The one-dimensional exponential model of H₅⁺

Four electrons on a continuous line repel by w(r) = exp(−r/2), in atomic units. Fixed nuclei of charges 1, 1, 1, 1 and 1 at x = −5, −2.5, 1.5, 3 and 5 attract each with v(x) = −exp(−|x + 5|/2) − exp(−|x + 2.5|/2) − exp(−|x − 1.5|/2) − exp(−|x − 3|/2) − exp(−|x − 5|/2). E is the lowest singlet, and E′ the lowest triplet. Nuclear repulsion is not included.

Bounds, including those on v, orbital energies and Onsager's cost, are rounded outwards (lower ones down, upper ones up). Gaps and the percentage recovered come from the printed numbers.

Cutting the line at ±14 with Neumann conditions can only lower E, and v ≥ −0.018 outside. With one, two, three or four electrons out there, their repulsion dropped and the rest bounded as below, the energy is at least −3.706 − 0.018 = −3.724, −2.713 − 2 × 0.018 = −2.749, −1.597 − 3 × 0.018 = −1.651 or −4 × 0.018 = −0.072. So a lower bound for |x| < 14 holds on the whole line, up to −3.724.

At the nuclei, v(−5) = −1 − exp(−1.25) − exp(−3.25) − exp(−4) − exp(−5) = −1.350, v(−2.5) = −exp(−1.25) − 1 − exp(−2) − exp(−2.75) − exp(−3.75) = −1.509, v(1.5) = −exp(−3.25) − exp(−2) − 1 − exp(−0.75) − exp(−1.75) = −1.820, v(3) = −exp(−4) − exp(−2.75) − exp(−0.75) − 1 − exp(−1) = −1.922 and v(5) = −exp(−5) − exp(−3.75) − exp(−1.75) − exp(−1) − 1 = −1.572. Inside the cuts, orbitals 1 to 5 have energies of at least −1.597, −1.220, −1.148, −0.897, −0.739. Dropping w gives E ≥ −2 × 1.597 − 2 × 1.220 = −5.634.

Onsager: w is positive definite, so the four electrons with countercharges 0.6, 0.8, 0.7, 0.8 and 0.6 at −5, −2.5, 1.5, 3 and 5 have energy ≥ 0, self-terms included. In place of their repulsion, v becomes −0.4 exp(−|x + 5|/2) − 0.2 exp(−|x + 2.5|/2) − 0.3 exp(−|x − 1.5|/2) − 0.2 exp(−|x − 3|/2) − 0.4 exp(−|x − 5|/2), at a cost of ½(4 + 0.6² + 0.8² + 0.7² + 0.8² + 0.6²)w(0) + 0.56w(1.5) + 0.48w(2) + 0.48w(2.5) + 0.42w(3.5) + 0.56w(4) + 0.64w(5.5) + 0.42w(6.5) + 0.48w(7.5) + 0.48w(8) + 0.36w(10) ≤ 4.053. The new levels inside the cuts give E ≥ −2 × 0.409 − 2 × 0.307 − 4.053 = −5.485, recovering 11% of w's effect (about 1.35).

A preliminary trial state gives E ≤ −4.27. Bazley's inequality w ≥ P[P(w + c)⁻¹P]⁻¹P − c holds for any projection P and shift c > 0. If P keeps the orbital products with energy under the cutoff −4.27 + 6c, all others stay at or above −4.27, and a finite matrix gives the bound. Projected singly, the pairs in the orbitals (1,1,2,2), even or odd under exchange, would trade means for harmonic means:
pair | number | ⟨w⟩ | 1/⟨1/(w + 0.05)⟩ − 0.05
(1,1) even | 1 | 0.588 | 0.481
(1,2) odd | 3 | 0.318 − 0.082 ≈ 0.236 | 0.143
(1,2) even | 1 | 0.318 + 0.082 ≈ 0.400 | 0.191
(2,2) even | 1 | 0.310 | 0.129
First order is about −5.634 + 0.588 + 3 × 0.236 + 0.400 + 0.310 ≈ −3.628. The cutoff −3.97 keeps 95 singlets and gives −4.298. The best trial state's main configurations in the first eight orbitals have these uncertified weights.
orbitals | energy | in that matrix's lowest state | in the best trial state
(1,1,2,3) | −2 × 1.597 − 1.220 − 1.148 = −5.562 | 0.3795 | 0.3694
(1,1,2,2) | −2 × 1.597 − 2 × 1.220 = −5.634 | 0.1928 | 0.1878
(1,1,3,3) | −2 × 1.597 − 2 × 1.148 = −5.490 | 0.0978 | 0.0954
(1,1,2,4) | −2 × 1.597 − 1.220 − 0.897 = −5.311 | 0.0887 | 0.0858
(1,2,3,3) | −1.597 − 1.220 − 2 × 1.148 = −5.113 | 0.0349 | 0.0367
(1,2,2,3) | −1.597 − 2 × 1.220 − 1.148 = −5.185 | 0.0357 | 0.0344
(1,1,2,5) | −2 × 1.597 − 1.220 − 0.739 = −5.153 | 0.0211 | 0.0207
all others | – | 0.1495 | 0.1698

Rayleigh–Ritz with walls at ±14 gives upper bounds, and gaps are relative to w's effect, 1.35.
c | cutoff | Neumann states | lower | upper | gap | time
0.05 | −3.97 | 95 | −4.298 | −4.276 | 1.6% | 60 ms
0.15 | −3.37 | 256 | −4.2885 | −4.2806 | 0.59% | 0.13 s
0.3 | −2.47 | 863 | −4.2855 | −4.2821 | 0.25% | 0.43 s
With fewer states, Neumann cuts at ±7 give −4.328 inside and −4.299 outside, and walls there give −4.241. Neumann cuts at ±10 give −4.288 inside and −3.835 outside, and walls there give −4.281. Altogether −4.2855 ≤ E ≤ −4.2821.

The same method encloses the other state.
state | bound without w (inside the cuts) | main orbitals and weight | lower | upper | minus E
lowest triplet | −5.562 | (1,1,2,3), 44% | −4.2055 | −4.2021 | [0.0766, 0.0834]

Moving the five nuclei gives:
spacings | nuclear repulsion | that plus E | E′ − E
1.5, 3, 0.5, 1 | 3.0696 | [−2.5693, −2.5620] | [0.2098, 0.2240]
2, 3.5, 1, 1.5 | 2.1833 | [−2.7009, −2.6957] | [0.1228, 0.1368]
2.5, 4, 1.5, 2 | 1.58713 | [−2.6984, −2.6949] | [0.0766, 0.0834]
3, 4.5, 2, 2.5 | 1.1728 | [−2.6497, −2.6465] | [0.0454, 0.0541]
4, 5.5, 3, 3.5 | 0.6626 | [−2.5350, −2.5339] | [0.0144, 0.0198]
So along this path the total has a local minimum between (1.5, 3, 0.5, 1) and (3, 4.5, 2, 2.5).